Bounds on BeH₆⁸⁺ (line, R = 1.5 bohr) carried over from other molecules

Two electrons move in the continuum around fixed nuclei: H(1), H(2), Be, H(3), H(4), H(5) and H(6) lie on a line in that order, with spacing R, where R = 1.5. In atomic units Ĥ = h₁ + h₂ + 1/r₁₂, with h = −∇²/2 − 1/r_H(1) − 1/r_H(2) − 4/r_Be − 1/r_H(3) − 1/r_H(4) − 1/r_H(5) − 1/r_H(6). Energies omit the nuclear repulsion, 4·1/1.5 + 2·4/1.5 + 3·1/3 + 2·4/3 + 3·1/4.5 + 4/4.5 + 2·1/6 + 4/6 + 2·1/7.5 + 1/9 = 14.6. The point group is C∞v, of whose rotations about the z axis only multiples of 45° are used to sort the states. How well do certified results for other charges and sizes bound the energy E of its lowest singlet and triplet, with no new integral?

Bounds are rounded outwards (lower ones down, upper ones up), with L/κ and its weighted sum rounded down and the cost of missing charge up. Percentages come from the printed numbers.

Let another molecule have the certified lower bound L, and fit on some of these centres when enlarged κ times. Scaling gives κT − ΣZ/r + 1/r₁₂ ≥ L/κ with its charges Z, where T is the kinetic energy. From a library of solved molecules of comparable charge and size, a linear program picks some, with weights w that use no more repulsion than Ĥ has (Σw ≤ 1), and leave a share t = 1 − Σwκ ≥ 0 of T. If charges totalling z are missing once w is rounded down, they and tT are bounded like a hydrogenic atom, which costs z²/t for singlets and 5z²/(8t) for triplets. Then E is at least Σ wL/κ less that cost. Each row names a molecule, its charges and the centres that it is put on, and κ is the first two centres' distance here over that in the molecule (rounded up if irrational). The linear program is run with molecules of up to two, six and then seven centres, and a run is left out if it closes under a tenth of the remaining gap to the direct upper bound below.

singlets of diatomics | L | κ | Z at H(1) | Z at H(2) | Z at Be | Z at H(3) | Z at H(4) | Z at H(5) | Z at H(6) | L/κ | w
N₂¹²⁺ (7, 7) on H(1), Be | −57.682 | 3/1.5 = 2 | 7 | 0 | 7 | 0 | 0 | 0 | 0 | −28.841 | 1/7
N₂¹²⁺ (7, 7) on H(2), Be | −57.682 | 1.5/1.5 = 1 | 0 | 7 | 7 | 0 | 0 | 0 | 0 | −57.682 | 1/7
N₂¹²⁺ (7, 7) on Be, H(3) | −57.682 | 1.5/1.5 = 1 | 0 | 0 | 7 | 7 | 0 | 0 | 0 | −57.682 | 1/7
N₂¹²⁺ (7, 7) on Be, H(4) | −57.682 | 3/1.5 = 2 | 0 | 0 | 7 | 0 | 7 | 0 | 0 | −28.841 | 1/7
N₂¹²⁺ (7, 7) on H(5), H(6) | −57.682 | 1.5/1.5 = 1 | 0 | 0 | 0 | 0 | 0 | 7 | 7 | −57.682 | 1/7
weighted sum |  | 1 | 1 | 1 | 4 | 1 | 1 | 1 | 1 | −32.9612 | 5/7

No charge is missing, so E ≥ −32.9612.

singlets of up to four centres | L | κ | Z at H(1) | Z at H(2) | Z at Be | Z at H(3) | Z at H(4) | Z at H(5) | Z at H(6) | L/κ | w
BLiH⁷⁺ (5, 1, 3) on Be, H(2), H(1) | −25.371 | 1.5/1.5 = 1 | 3 | 1 | 5 | 0 | 0 | 0 | 0 | −25.371 | 0.333
BLiH⁷⁺ (5, 1, 3) on H(6), H(5), H(4) | −25.371 | 1.5/1.5 = 1 | 0 | 0 | 0 | 0 | 3 | 1 | 5 | −25.371 | 0.08
B₃¹³⁺ (5, 5, 5) on H(4), H(5), H(6) | −42.865 | 1.5/1 = 1.5 | 0 | 0 | 0 | 0 | 5 | 5 | 5 | −28.577 | 0.014
Be₄¹⁴⁺ (4, 4, 4, 4) on Be, H(3), H(5), H(6) | −35.017 | 1.5/0.8 = 1.875 | 0 | 0 | 4 | 4 | 0 | 4 | 4 | −18.676 | 0.124
LiHeH₂⁵⁺ (3, 1, 2, 1) on Be, H(3), H(4), H(5) | −9.155 | 1.5/2.5 = 0.6 | 0 | 0 | 3 | 1 | 2 | 1 | 0 | −15.259 | 0.336
LiHeH₂⁵⁺ (3, 1, 2, 1) on H(6), H(5), H(4), H(3) | −9.155 | 1.5/2.5 = 0.6 | 0 | 0 | 0 | 1 | 2 | 1 | 3 | −15.259 | 0.006
O₂¹⁴⁺ (8, 8) on H(2), Be | −76.025 | 1.5/1.25 = 1.2 | 0 | 8 | 8 | 0 | 0 | 0 | 0 | −63.355 | 0.083
O₂¹⁴⁺ (8, 8) on Be, H(3) | −76.025 | 1.5/1.25 = 1.2 | 0 | 0 | 8 | 8 | 0 | 0 | 0 | −63.355 | 0.019
weighted sum |  | 0.9941 | 0.999 | 0.997 | 3.985 | 0.99 | 0.994 | 0.988 | 0.984 | −24.8750 | 0.995

With z = 0.001 + 0.003 + 0.015 + 0.01 + 0.006 + 0.012 + 0.016 and t = 0.0059, E ≥ −24.8750 − 0.6728 = −25.5478. From above, the library's best singlet trial function for this shape, that of LiH₆⁷⁺ (1, 1, 3, 1, 1, 1, 1) on H(1), H(2), Be, H(3), H(4), H(5), H(6), with κ = 1, has T ≤ 7.245, 1/r₁₂ ≤ 1.557 and Σ1/r ≥ 0.667 at H(1), 1.342 at H(2), 5.349 at Be, 1.362 at H(3), 0.672 at H(4), 0.446 at H(5) and 0.334 at H(6), so E ≤ 7.245 + (1.557 − 0.667 − 1.342 − 4·5.349 − 1.362 − 0.672 − 0.446 − 0.334) ≤ −17.417.

triplets of diatomics | L | κ | Z at H(1) | Z at H(2) | Z at Be | Z at H(3) | Z at H(4) | Z at H(5) | Z at H(6) | L/κ | w
BeLi⁵⁺ (4, 3) on H(1), H(2) | −14.909 | 1.5/2.5 = 0.6 | 4 | 3 | 0 | 0 | 0 | 0 | 0 | −24.849 | 0.102
BeLi⁵⁺ (4, 3) on Be, H(2) | −14.909 | 1.5/2.5 = 0.6 | 0 | 3 | 4 | 0 | 0 | 0 | 0 | −24.849 | 0.2
BeLi⁵⁺ (4, 3) on Be, H(3) | −14.909 | 1.5/2.5 = 0.6 | 0 | 0 | 4 | 3 | 0 | 0 | 0 | −24.849 | 0.151
BLi⁶⁺ (5, 3) on Be, H(3) | −19.815 | 1.5/2.5 = 0.6 | 0 | 0 | 5 | 3 | 0 | 0 | 0 | −33.025 | 0.181
N₂¹²⁺ (7, 7) on H(1), Be | −57.681 | 3/1.5 = 2 | 7 | 0 | 7 | 0 | 0 | 0 | 0 | −28.841 | 0.084
N₂¹²⁺ (7, 7) on Be, H(4) | −57.681 | 3/1.5 = 2 | 0 | 0 | 7 | 0 | 7 | 0 | 0 | −28.841 | 0.142
O₂¹⁴⁺ (8, 8) on H(2), Be | −76.024 | 1.5/1.25 = 1.2 | 0 | 8 | 8 | 0 | 0 | 0 | 0 | −63.354 | 0.011
O₂¹⁴⁺ (8, 8) on H(5), H(6) | −76.024 | 1.5/1.25 = 1.2 | 0 | 0 | 0 | 0 | 0 | 8 | 8 | −63.354 | 0.125
weighted sum |  | 0.9956 | 0.996 | 0.994 | 3.979 | 0.996 | 0.994 | 1 | 1 | −32.3684 | 0.996

With z = 0.004 + 0.006 + 0.021 + 0.004 + 0.006 and t = 0.0044, E ≥ −32.3684 − 0.2388 = −32.6072.

triplets of up to six centres | L | κ | Z at H(1) | Z at H(2) | Z at Be | Z at H(3) | Z at H(4) | Z at H(5) | Z at H(6) | L/κ | w
BLiH⁷⁺ (5, 1, 3) on Be, H(2), H(1) | −20.699 | 1.5/1.5 = 1 | 3 | 1 | 5 | 0 | 0 | 0 | 0 | −20.699 | 0.184
B₃¹³⁺ (5, 5, 5) on H(4), H(5), H(6) | −41.816 | 1.5/1 = 1.5 | 0 | 0 | 0 | 0 | 5 | 5 | 5 | −27.878 | 0.027
CHeH⁷⁺ (6, 1, 2) on Be, H(2), H(1) | −24.602 | 1.5/1.5 = 1 | 2 | 1 | 6 | 0 | 0 | 0 | 0 | −24.602 | 0.083
LiHeH₂⁵⁺ (2, 1, 3, 1) on H(1), H(2), Be, H(3) | −8.648 | 1.5/2.5 = 0.6 | 2 | 1 | 3 | 1 | 0 | 0 | 0 | −14.414 | 0.139
BeH₃⁵⁺ (4, 1, 1, 1) on Be, H(3), H(4), H(5) | −11.106 | 1.5/2.5 = 0.6 | 0 | 0 | 4 | 1 | 1 | 1 | 0 | −18.510 | 0.268
He₆¹⁰⁺ (2, 2, 2, 2, 2, 2) on H(2), Be, H(3), H(4), H(5), H(6) | −14.403 | 1.5/1.25 = 1.2 | 0 | 2 | 2 | 2 | 2 | 2 | 2 | −12.003 | 0.296
weighted sum |  | 0.9069 | 0.996 | 0.998 | 3.499 | 0.999 | 0.995 | 0.995 | 0.727 | −17.1205 | 0.997

With z = 0.004 + 0.002 + 0.501 + 0.001 + 0.005 + 0.005 + 0.273 and t = 0.0931, E ≥ −17.1205 − 4.2004 = −21.3209. From above, the library's best triplet trial function for this shape, that of LiH₆⁷⁺ (1, 1, 3, 1, 1, 1, 1) on H(1), H(2), Be, H(3), H(4), H(5), H(6), with κ = 1, has T ≤ 5.530, 1/r₁₂ ≤ 0.530 and Σ1/r ≥ 0.562 at H(1), 1.045 at H(2), 3.553 at Be, 1.816 at H(3), 1.180 at H(4), 0.649 at H(5) and 0.420 at H(6), so E ≤ 5.530 + (0.530 − 0.562 − 1.045 − 4·3.553 − 1.816 − 1.180 − 0.649 − 0.420) ≤ −13.824.

Solving this system directly shows the losses. In brackets is each bound's distance from the direct upper bound, relative to the ionization energy (the ion's ground energy, from a separate trial function, less this level's upper bound: −10.390 + 18.436 = 8.046 for ¹Σ⁺, −10.390 + 14.426 = 4.036 for ³Σ⁺):

spin | direct enclosure | direct, without electron repulsion | carried lower bounds | carried upper bound
singlet | [−18.4370006, −18.4369697] | −20.838 (30%) | −32.9612 (181%), −25.5478 (88%) | −17.417 (13%)
triplet | [−14.42963, −14.42629] | −15.234 (20%) | −32.6072 (450%), −21.3209 (171%) | −13.824 (15%)